Boundary terms in a cluster bound for the extended Hubbard model of poly(butadiynylene 3,4-thienylene)

An infinite chain of C8H2S units is modelled by one π orbital on each of the sites A, B, C, D, E, F, G, L (carbon); M (sulfur). Each cell's bonds, with the far end's cell offset in brackets, are of six types:
  α: A–B, C–D, with t = 3
  β: E–F, G–L, with t = 2.6
  γ: B–C, with t = 2.2
  δ: D–F, G–A(1), with t = 2.2
  ζ: F–G, with t = 2.2
  θ: E–M, L–M, with t = 1.7
Coordination numbers are 2 for A, B, C, D, E, L and M, and 3 for F and G.

  H = Σ_bonds [−t T_ij + V q_i q_j] + Σ_sites (U/2) q_i²,

with T_ij = Σ_σ (c†_iσ c_jσ + h.c.) and q_i = n_i − Z_i. Here V = 2 and U = 8; Z = 1 on A, B, C, D, E, F, G and L; Z = 2 on M. Energies are in eV. There are n = 10/9 electrons per site, or 10 per cell, and e is the ground-state energy per site.

Take the clusters I = B0 C0 D0 E0 F0 G0 and II = D0 E0 F0 G0 L0 M0, with sites numbered 1 to 6 in that order. Sites are named by position, so B1 is site B of cell 1. Which equalities between the means of equivalent operators raise their lower bound on e most, once the weights of H's own terms are optimized?

Bounds are rounded outwards (lower ones down, upper ones up). Gaps and percentages come from the printed numbers.

Averaging a ground state over the lattice's symmetries keeps its energy and gives equivalent terms equal means. The equivalent sites are A ~ D, B ~ C, E ~ L and F ~ G. So if a cluster operator h has the same total coefficient, for each type of term, as one cell of H − μ Σ q_i, then 9e = ⟨h⟩, which is at least the lowest level λ of h over all sectors of particle number and Sᶻ. Each bound has its own best μ, and a cluster's means refer to a mixture of the lowest states of h with the right density. Cluster I has the bonds α 23, β 45, γ 12, δ 35, ζ 56. Cluster II has the bonds β 23 45, δ 13, ζ 34, θ 26 56. Equal weights on all their symmetric copies give
  h on I = −6 T_23 − (26/15) T_45 − 2.2(T_12 + T_35) − 1.1 T_56 + 4(q_1² + q_2² + q_3²) + (8/3) q_4² + 2(q_5² + q_6²) + 4 q_2 q_3 + (4/3) q_4 q_5 + 2(q_1 q_2 + q_3 q_5) + q_5 q_6 − μ[(q_1 + q_2 + q_3) + (2/3) q_4 + 0.5(q_5 + q_6)],
  h on II = −(26/15)(T_23 + T_45) − 2.2 T_13 − 1.1 T_34 − 1.7(T_26 + T_56) + 4(q_1² + q_6²) + (8/3)(q_2² + q_5²) + 2(q_3² + q_4²) + (4/3)(q_2 q_3 + q_4 q_5) + 2(q_1 q_3 + q_2 q_6 + q_5 q_6) + q_3 q_4 − μ[(q_1 + q_6) + (2/3)(q_2 + q_5) + 0.5(q_3 + q_4)],
and, adding the two λ, e ≥ −2.31262 at μ ≈ 2.34. The largest sector has 400 states. Some of the means that should agree are (uncertified)
  q_3² in I 0.426, q_1² in II 0.240;
  q_1² in I 0.054, q_2² in I 0.427;
  q_4² in I 0.262, q_2² in II 0.236, q_5² in II 0.324;
  q_5² in I 0.344, q_6² in I 0.096, q_3² in II 0.377, q_4² in II 0.316;
  T_45 in I 1.562, T_23 in II 1.060, T_45 in II 1.695;
  q_4 q_5 in I −0.230, q_2 q_3 in II −0.137, q_4 q_5 in II −0.259;
  T_35 in I 0.492, T_13 in II 1.379;
  q_3 q_5 in I −0.057, q_1 q_3 in II −0.203;
  T_56 in I 0.751, T_34 in II 0.511;
  q_5 q_6 in I −0.072, q_3 q_4 in II −0.051;
  q_3 in I 0.008, q_1 in II 0.091;
  q_4 in I 0.031, q_2 in II 0.060, q_5 in II 0.056;
  q_5 in I −0.035, q_6 in I −0.010, q_3 in II −0.059, q_4 in II 0.006;
  T_26 in II 0.605, T_56 in II 0.549.
The optimized weights, at μ = 0.43, round to
  h on I = −6 T_23 − 2.24 T_45 − 2.2 T_12 − 3.31 T_35 − 1.13 T_56 + 8.01 q_3² − 0.01 q_1² + 8.01 q_2² + 1.51 q_4² + 4.46 q_5² + 0.02 q_6² + 4 q_2 q_3 + 1.11 q_4 q_5 + 2 q_1 q_2 + 3.21 q_3 q_5 + 1.15 q_5 q_6 − 0.79 q_3 − 0.86 q_2 − 0.55 q_4 − 0.69 q_5 − 0.01 q_6.
  h on II = −2.71 T_23 − 0.25 T_45 − 1.09 T_13 − 1.07 T_34 − 2.24 T_26 − 1.16 T_56 − 0.01 q_1² + 5.47 q_2² + 1.02 q_5² + 3.19 q_3² + 0.33 q_4² + 4 q_6² + 2.36 q_2 q_3 + 0.53 q_4 q_5 + 0.79 q_1 q_3 + 0.85 q_3 q_4 + 2.9 q_2 q_6 + 1.1 q_5 q_6 − 0.07 q_1 − 0.41 q_2 + 0.1 q_5 − 0.26 q_3 + 0.1 q_4 − 0.43 q_6.
With 0, 1, 2, … electrons the lowest levels are about 36.37, 14.25, −0.49, −8.07, −12.13, −12.377, −12.372, −12.372, −12.371, −9.37, −3.12, 10.06, 30.57 on I; 39.93, 21.89, 8.58, 1.50, −3.35, −4.74, −5.240, −5.235, −5.237, −4.31, −2.32, 3.72, 13.99 on II. The proved minima give e ≥ [−12.37706 − 5.24037]/9 ≥ −1.95750. A separate certificate, not shown, has less rounded coefficients, and its own minima over all particle numbers give −1.95652.

Upper bounds come from trial states. Uncorrelated sites, filled at random so as to minimize just the on-site terms, have energy 0. A Hartree–Fock state (local spins up to 0.27, hardly any net spin) gives e ≤ −1.65046. Matrix-product states of bond dimension 16, 40 and 100 give e ≤ −1.89265, −1.89506 and −1.89516. A gap is the distance from a lower bound to −1.89516, relative to the energy 1.89516 gained over the uncorrelated sites.

If operators O₁ and O₂ are equivalent in the lattice, a multiple of O₁ − O₂ may be added to h, and the best one forces ⟨O₁⟩ = ⟨O₂⟩. We write S_i for the spin at i, X_ij = Σ_σ (c†_iσ c_jσ + h.c.)(n_i,−σ − ½) and S_ij = ½ c†_i σ c_j + h.c. (σ being the Pauli matrices). For the five types of operator whose means disagree most, among simple ones on up to three orbitals, imposing just the most violated relation gives
  T_14 in II − T_36 in I, with mean 0.152: e ≥ −1.95556;
  X_64 in I − X_35 in II, with mean 0.082: e ≥ −1.95551;
  X_14 in II − X_36 in I, with mean 0.063: e ≥ −1.95611;
  S_4·S_35 in II − S_5·S_46 in I, with mean 0.058: e ≥ −1.95483;
  q_3² T_14 in II − q_5² T_36 in I, with mean 0.056: e ≥ −1.95568.
Each step below makes such trials and keeps the best, reoptimizing all coefficients. An arrow is a translation, and ~ another symmetry.
step | O₁ | O₂ | their sites | ⟨O₁⟩, ⟨O₂⟩ before | both after | lower bound | its rise as a share of the starting gap
1 | S_4·S_35 in II | S_5·S_46 in I | G0 F0 L0 ~ F0 E0 G0 | −0.210, −0.268 | −0.241 | −1.95483 | 2.8%
2 | X_46 in I | X_53 in II | E0 G0 ~ L0 F0 | 0.061, −0.002 | 0.007 | −1.95273 | 3.4%
3 | X_63 in I | X_41 in II | G0 D0 → G0 D0 | 0.011, −0.037 | −0.018 | −1.95231 | 0.7%
4 | S_1·S_4 in II | S_3·S_6 in I | D0 G0 → D0 G0 | 0.055, 0.018 | 0.028 | −1.95161 | 1.1%
5 | X_21 in I | X_12 in I | C0 B0 ~ B0 C0 | 0.019, −0.014 | 0.005 | −1.95109 | 0.8%
6 | T_24 in II | T_46 in I | E0 G0 → E0 G0 | −0.089, −0.176 | −0.111 | −1.95046 | 1.0%
7 | q_2² T_14 in II | q_4² T_36 in I | E0 D0 G0 → E0 D0 G0 | 0.035, −0.001 | 0.013 | −1.95012 | 0.6%
8 | T_12 in II | T_34 in I | D0 E0 → D0 E0 | 0.019, −0.046 | −0.023 | −1.94926 | 1.4%
9 | X_64 in I | X_35 in II | G0 E0 ~ F0 L0 | 0.118, 0.058 | 0.063 | −1.94863 | 1.0%

At step 2 the largest mismatch, 0.137 between T_14 in II and T_36 in I, would have gained 0.00076, against 0.00210 for the one kept.

Optimizing the weights of H's terms imposes 24 relations and gives −1.95652. Whole families, with P_ij = c†_i↑ c†_i↓ c_j↓ c_j↑ + h.c., Y_ij = Σ_σ (c†_iσ c_jσ + h.c.)(n_i,−σ − n_j,−σ)² and R_kij = c†_k↑ c†_k↓ (c_i↓ c_j↑ + c_j↓ c_i↑) + h.c., add to that:
family | more relations | lower bound | share of that gap closed
+ S_k·S_ij | 26 | −1.95074 | 9.4%
+ X_ij | 23 | −1.95143 | 8.3%
+ S_i·S_j | 10 | −1.95177 | 7.7%
+ R_kij | 26 | −1.95306 | 5.6%
+ q_k² T_ij | 26 | −1.95330 | 5.2%
+ q_k² S_i·S_j | 26 | −1.95337 | 5.1%
+ P_ij | 10 | −1.95386 | 4.3%
+ T_ij | 5 | −1.95389 | 4.3%
+ q_k S_i·S_j | 26 | −1.95402 | 4.1%
+ q_i q_j² | 23 | −1.95430 | 3.6%
+ q_k T_ij | 26 | −1.95445 | 3.4%
+ Y_ij | 10 | −1.95495 | 2.6%
+ q_i q_j | 5 | −1.95543 | 1.8%
+ q_i² q_j² | 10 | −1.95574 | 1.3%
+ q_k q_i q_j | 8 | −1.95637 | 0.2%
+ the families on up to two orbitals together | 96 | −1.94350 | 21%
The first eight families' largest mismatches at the optimized weights are S_4·S_35 in II −0.210 against S_5·S_46 in I −0.268; X_64 in I 0.140 against X_35 in II 0.058; S_4·S_6 in I 0.089 against S_3·S_5 in II 0.053; R_435 in II 0.267 against R_546 in I 0.228; q_3² T_14 in II 0.040 against q_5² T_36 in I −0.016; q_6² S_4·S_5 in I −0.081 against q_3² S_4·S_5 in II −0.109; P_35 in II −0.007 against P_46 in I −0.039; T_14 in II 0.130 against T_36 in I −0.022.
The last row took 22 s from a warm start, and the nine chosen relations reach 61% of its gain over their starting point.

The gap 0.04834 of the best bound splits among the terms of H by the difference of their uncertified means:
term | coefficient per site | mean in the bound | in the best trial state | part of the gap
q_i² on A and D | 8/9 | 0.3259 | 0.3139 | −0.011
q_i² on B and C | 8/9 | 0.3214 | 0.3148 | −0.006
q_i² on E and L | 8/9 | 0.3004 | 0.2999 | −0.0004
q_i² on F and G | 8/9 | 0.3505 | 0.3387 | −0.010
q_i² on M | 4/9 | 0.2155 | 0.1687 | −0.021
T_ij on α bonds | −2/3 | 1.5976 | 1.6446 | −0.031
q_i q_j on α bonds | 4/9 | −0.2349 | −0.2436 | −0.004
T_ij on β bonds | −26/45 | 1.4379 | 1.5092 | −0.041
q_i q_j on β bonds | 4/9 | −0.1938 | −0.2046 | −0.005
T_ij on γ bonds | −11/45 | 0.7577 | 0.5957 | 0.040
q_i q_j on γ bonds | 2/9 | −0.0837 | −0.0592 | 0.005
T_ij on δ bonds | −22/45 | 0.7269 | 0.5854 | 0.069
q_i q_j on δ bonds | 4/9 | −0.0802 | −0.0590 | 0.009
T_ij on ζ bonds | −11/45 | 0.7862 | 0.7299 | 0.014
q_i q_j on ζ bonds | 2/9 | −0.0888 | −0.0789 | 0.002
T_ij on θ bonds | −17/45 | 0.6972 | 0.6165 | 0.030
q_i q_j on θ bonds | 4/9 | −0.0826 | −0.0652 | 0.008

Result: −1.94350 ≤ e ≤ −1.89516 eV, a gap of 2.6%. The lower bound comes from adding the families on up to two orbitals together, by a separate certificate that is not shown. The best mean-field energy found, −1.65046, is too high by 0.24470 to 0.29304.